Free fermions in disguise: an open chain of seven spins with multi-spin terms

Each site has a spin ½ with Pauli matrices X, Y, Z, and a string is a product of these. Enclose the lowest eigenvalue E₀ of
  (a) H = −X₁ − 2Z₁X₂ − 2Z₁Z₂X₃ − 2Z₂Z₃X₄ − 2Z₄X₅ − Z₅X₆ − Z₆X₇
  (b) H = −2X₁ − Z₁X₂ − 2Z₁Z₂X₃ − Z₂Z₃X₄ − Z₄X₅ − Z₅X₆ − Z₆X₇
  (c) H = −2X₁ − Z₁X₂ − Z₁Z₂X₃ − Z₂Z₃X₄ − Z₄X₅ − Z₅X₆ − 2Z₆X₇
  (d) H = −2X₁ − 2Z₁X₂ − 2Z₁Z₂X₃ − Z₂Z₃X₄ − Z₄X₅ − Z₅X₆ − Z₆X₇

Bounds, including intermediate ones, are rounded outwards (lower ones down, upper ones up). Percentages come from the rounded numbers as printed.

(a) A sum Σ aP of mutually anticommuting strings squares to Σ a², so it is at least −√(Σ a²). Splitting the terms into such groups,
  −X₁ − 2Z₁X₂ − 2Z₁Z₂X₃ ≥ −√(1 + 4 + 4) = −3
  −2Z₂Z₃X₄ − 2Z₄X₅ ≥ −√(4 + 4) = −2√2
  −Z₅X₆ − Z₆X₇ ≥ −√(1 + 1) = −√2
and E₀ ≥ −3 − 3√2 ≥ −7.2427.

Among earlier terms, the j-th anticommutes with just those from number k on, where k = 1, 1, 2, 4, 5, 6 for j = 2 to 7. As k never falls, the anticommutation graph is a unit interval graph, with no claw and no chordless cycle beyond triangles. By the theorem of Fendley and of Elman, Chapman and Flammia, the levels are then all the sums Σ ±ε, where the 1/ε² are the roots of Q(u), the sum over commuting subsets of terms of Π(−u·coefficient²). Let Qⱼ be Q for the first j terms. A subset either omits the j-th term or omits its neighbours. From Q₀ = 1,
  Q₁ = Q₀ − uQ₀ = 1 − u
  Q₂ = Q₁ − 4uQ₀ = 1 − 5u
  Q₃ = Q₂ − 4uQ₀ = 1 − 9u
  Q₄ = Q₃ − 4uQ₁ = 1 − 13u + 4u²
  Q₅ = Q₄ − 4uQ₃ = 1 − 17u + 40u²
  Q₆ = Q₅ − uQ₄ = 1 − 18u + 53u² − 4u³
  Q₇ = Q₆ − uQ₅ = 1 − 19u + 70u² − 44u³
So x = ε² is a root of x³ − 19x² + 70x − 44:
  0.88 < ε < 0.89, where it goes from about −0.72 to 0.023
  1.96 < ε < 1.97, where it goes from about 1.2 to −0.052
  3.78 < ε < 3.79, where it goes from about −5.7 to 5.0

Hence E₀ ≥ −0.89 − 1.97 − 3.79 = −6.65 and E₀ ≤ −6.620, with a gap of at least 1.76 to the next distinct level. Numerically (uncertified) E₀ ≈ −6.6447, so the first bound was 9.0% too low.

(b) Grouping the terms,
  −2X₁ − Z₁X₂ − 2Z₁Z₂X₃ ≥ −√(4 + 1 + 4) = −3
  −Z₂Z₃X₄ − Z₄X₅ ≥ −√(1 + 1) = −√2
  −Z₅X₆ − Z₆X₇ ≥ −√(1 + 1) = −√2
and E₀ ≥ −3 − 2√2 ≥ −5.8285.

From Q₀ = 1,
  Q₁ = Q₀ − 4uQ₀ = 1 − 4u
  Q₂ = Q₁ − uQ₀ = 1 − 5u
  Q₃ = Q₂ − 4uQ₀ = 1 − 9u
  Q₄ = Q₃ − uQ₁ = 1 − 10u + 4u²
  Q₅ = Q₄ − uQ₃ = 1 − 11u + 13u²
  Q₆ = Q₅ − uQ₄ = 1 − 12u + 23u² − 4u³
  Q₇ = Q₆ − uQ₅ = 1 − 13u + 34u² − 17u³
So x = ε² is a root of x³ − 13x² + 34x − 17:
  0.81 < ε < 0.82, where it goes from about −0.0062 to 0.29
  1.63 < ε < 1.64, where it goes from about 0.32 to −0.14
  3.1 < ε < 3.11, where it goes from about −3.3 to 0.53

Hence E₀ ≥ −0.82 − 1.64 − 3.11 = −5.57 and E₀ ≤ −5.540, with a gap of at least 1.62 to the next distinct level. Numerically E₀ ≈ −5.5559, so the first bound was 4.9% too low.

(c) Grouping the terms,
  −2X₁ − Z₁X₂ − Z₁Z₂X₃ ≥ −√(4 + 1 + 1) = −√6
  −Z₂Z₃X₄ − Z₄X₅ ≥ −√(1 + 1) = −√2
  −Z₅X₆ − 2Z₆X₇ ≥ −√(1 + 4) = −√5
and E₀ ≥ −√2 − √5 − √6 ≥ −6.0998.

From Q₀ = 1,
  Q₁ = Q₀ − 4uQ₀ = 1 − 4u
  Q₂ = Q₁ − uQ₀ = 1 − 5u
  Q₃ = Q₂ − uQ₀ = 1 − 6u
  Q₄ = Q₃ − uQ₁ = 1 − 7u + 4u²
  Q₅ = Q₄ − uQ₃ = 1 − 8u + 10u²
  Q₆ = Q₅ − uQ₄ = 1 − 9u + 17u² − 4u³
  Q₇ = Q₆ − 4uQ₅ = 1 − 13u + 49u² − 44u³
So x = ε² is a root of x³ − 13x² + 49x − 44:
  1.14 < ε < 1.15, where it goes from about −0.081 to 0.38
  2.27 < ε < 2.28, where it goes from about 0.13 to −0.10
  2.55 < ε < 2.56, where it goes from about −0.11 to 0.26

Hence E₀ ≥ −1.15 − 2.28 − 2.56 = −5.99 and E₀ ≤ −5.960, with a gap of at least 2.28 to the next distinct level. Numerically E₀ ≈ −5.9704, so the first bound was 2.2% too low.

(d) Grouping the terms,
  −2X₁ − 2Z₁X₂ − 2Z₁Z₂X₃ ≥ −√(4 + 4 + 4) = −2√3
  −Z₂Z₃X₄ − Z₄X₅ ≥ −√(1 + 1) = −√2
  −Z₅X₆ − Z₆X₇ ≥ −√(1 + 1) = −√2
and E₀ ≥ −2√2 − 2√3 ≥ −6.2926.

From Q₀ = 1,
  Q₁ = Q₀ − 4uQ₀ = 1 − 4u
  Q₂ = Q₁ − 4uQ₀ = 1 − 8u
  Q₃ = Q₂ − 4uQ₀ = 1 − 12u
  Q₄ = Q₃ − uQ₁ = 1 − 13u + 4u²
  Q₅ = Q₄ − uQ₃ = 1 − 14u + 16u²
  Q₆ = Q₅ − uQ₄ = 1 − 15u + 29u² − 4u³
  Q₇ = Q₆ − uQ₅ = 1 − 16u + 43u² − 20u³
So x = ε² is a root of x³ − 16x² + 43x − 20:
  0.76 < ε < 0.77, where it goes from about −0.31 to 0.079
  1.63 < ε < 1.64, where it goes from about 0.056 to −0.63
  3.57 < ε < 3.58, where it goes from about −0.70 to 8.2

Hence E₀ ≥ −0.77 − 1.64 − 3.58 = −5.99 and E₀ ≤ −5.960, with a gap of at least 1.52 to the next distinct level. Numerically E₀ ≈ −5.9696, so the first bound was 5.4% too low.